Stability against breakup of α π⁻ μ⁻ μ⁻

Four point charges move in continuous three-dimensional space, with H = Σ pᵢ²/2mᵢ + Σᵢ<ⱼ qᵢqⱼ/rᵢⱼ and ħ = 1. Particles 1 to 4 are α, π⁻, μ⁻, μ⁻, with charges +2, −1, −1, −1 and masses 35.28, 1.321, 1, 1 in muon masses, so that energies are in muonic hartree. Only Coulomb forces act, and nothing decays. E is the bottom of the spectrum, at zero total momentum, with identical particles symmetric in space. Labels such as 12 name groups of particles. Is there a bound state, and by how much?

All bounds are rounded outwards (lower ones down, upper ones up), with T and the required −V rounded up. Percentages come from the printed numbers and, except the first trial function's, are rounded down.

By the HVZ theorem the continuum starts at the lowest breakup into two fragments. A trial energy proves binding only against lower bounds on those. A fragment with no attraction counts as 0, and a pair with attraction −g/r and ν = 1/mᵢ + 1/mⱼ has −g²/(2ν). Triples are bounded below by a verified local energy (Barta) or by their pairs. Upper bounds come from Gaussians or from their own breakups. Rounded outwards:
12 (α π⁻): g = 2, ν = 1/35.28 + 1/1.321, energy [−2.5467, −2.5466]
13 (α μ⁻), 14: g = 2, ν = 1/35.28 + 1, energy [−1.9449, −1.9448]
123 (α π⁻ μ⁻), 124: [−3.2975, −3.2916], at least 29% below its pair 12
134 (α μ⁻ μ⁻): [−2.8317, −2.8197], at least 44% below its pair 13

The breakups, up to symmetry, are:
fragments | their charges | energy
123 + 4 | 0, −1 | [−3.2975, −3.2916]
134 + 2 | 0, −1 | [−2.8317, −2.8197]
12 + 34 | +1, −2 | [−2.5467, −2.5466]
13 + 24 | +1, −2 | [−1.9449, −1.9448]
234 + 1 | −3, +2 | 0
The lowest is 123 + 4.

A first trial function is exp(−Σ aᵢⱼrᵢⱼ²), with a₁₂ = 1.7, a₁₃ = a₁₄ = 0.16 and the rest zero. Its kinetic energy is (3/2)Σaν ≈ (3/2)(1.7 × 0.7853 + 2 × 0.16 × 1.028) ≈ 2.50. Each ⟨1/r⟩ is √(8/(πΩ)), where Ω is the pair's resistance in a network of conductances aᵢⱼ: Ω₁₂ = 0.5882, Ω₁₃ = Ω₁₄ = 6.250, Ω₂₃ = Ω₂₄ = 6.838, Ω₃₄ = 12.50. The potential energy is −2 × 2.081 − 4 × 0.6383 + 2 × 0.6102 + 0.4514 ≈ −5.04. The total, about −2.54, is 23% short of −3.2975.

Sums of such Gaussians, symmetrized and with every aᵢⱼ locally optimized as a random search adds terms, under a growing cap on their widths, give in ball arithmetic the upper bounds U. Margins are relative, and rounded down.
Gaussians | U | margin below −3.2975 | below −3.2916 (no proof) | seconds
1 | −2.69 | −18.5% | −18.3% | 0.05
3 | −3.17 | −3.87% | −3.70% | 0.2
8 | −3.30 | 0.0758% | 0.255% | 0.6
20 | −3.3467 | 1.49% | 1.67% | 2.2
60 | −3.3569 | 1.80% | 1.98% | 5.8
200 | −3.3577 | 1.82% | 2.00% | 22

U first passes −3.2975 with eight Gaussians. The system is bound, by at least 0.0602. A separate splitting of H into triples gives E ≥ −3.479, so the binding energy is at most 0.188.

In the last trial state (⟨1/r⟩ is rounded so as to raise the energy, and ⟨r⟩ is uncertified):
pairs | qᵢqⱼ | ⟨1/r⟩ | ⟨r⟩ | ⟨r⟩ of the pair alone
12 | −2 | 2.2163 | 0.718 | 0.589
13, 14 | −2 | 1.0843 | 1.76 | 0.771
23, 24 | +1 | 0.77110 | 2.01 | –
34 | +1 | 0.51268 | 2.82 | –
Its potential energy is thus V ≤ −6.7149, and its kinetic energy is found to be T ≤ 4.0908/m₁ + 2.5088/m₂ + 0.67133/m₃ + 0.67133/m₄. For other masses the same state, best dilated, gives E ≤ −V²/(4T). That proves binding if it's below each breakup whose fragments don't have opposite charges, since a 1/r tail binds any that do. For a fragment of three or more, lighter particles keep the lower bound, and ones f times as heavy at worst multiply it by f. For example:
change | T | E ≤ | those breakups ≥ | verdict
m₁ × 0.8 | 3.3868 | −3.328 | −3.298 (123 + 4) | bound
m₁ × 1.25 | 3.3346 | −3.380 | −4.122 (123 + 4) | undecided
m₂ × 0.8 | 3.8326 | −2.941 | −3.298 (123 + 4) | undecided
m₂ × 1.25 | 2.9780 | −3.785 | −4.122 (123 + 4) | undecided
m₃ × 0.8 | 3.5257 | −3.197 | −3.298 (123 + 4) | undecided
m₃ × 1.25 | 3.2236 | −3.496 | −4.122 (123 + 4) | undecided
m₃ and m₄ × 0.8 | 3.6935 | −3.051 | −3.298 (123 + 4) | undecided
m₃ and m₄ × 1.25 | 3.0893 | −3.648 | −4.122 (123 + 4) | undecided
At the original masses it's enough that −V ≥ 6.6551 > √(4 × 3.3578 × 3.2975). The repulsions add up to at most 2.055 and can only raise thresholds, so they could all be 2.9% stronger.

Suppose that only one level of the trial state's symmetry lay below ρ = −3.2975, which isn't proved. With the state's variance of 0.296 and ρ − U ≥ 0.0602, Temple's inequality would give E ≥ −3.357707 − 0.296/0.0602 ≥ −8.28, no better than −3.479. A further calculation, which weights the residual by the inverse kinetic energy (Lehmann and Goerisch), would give −3.35997. Without the hypothesis, this shows only that some level lies between that value and ρ.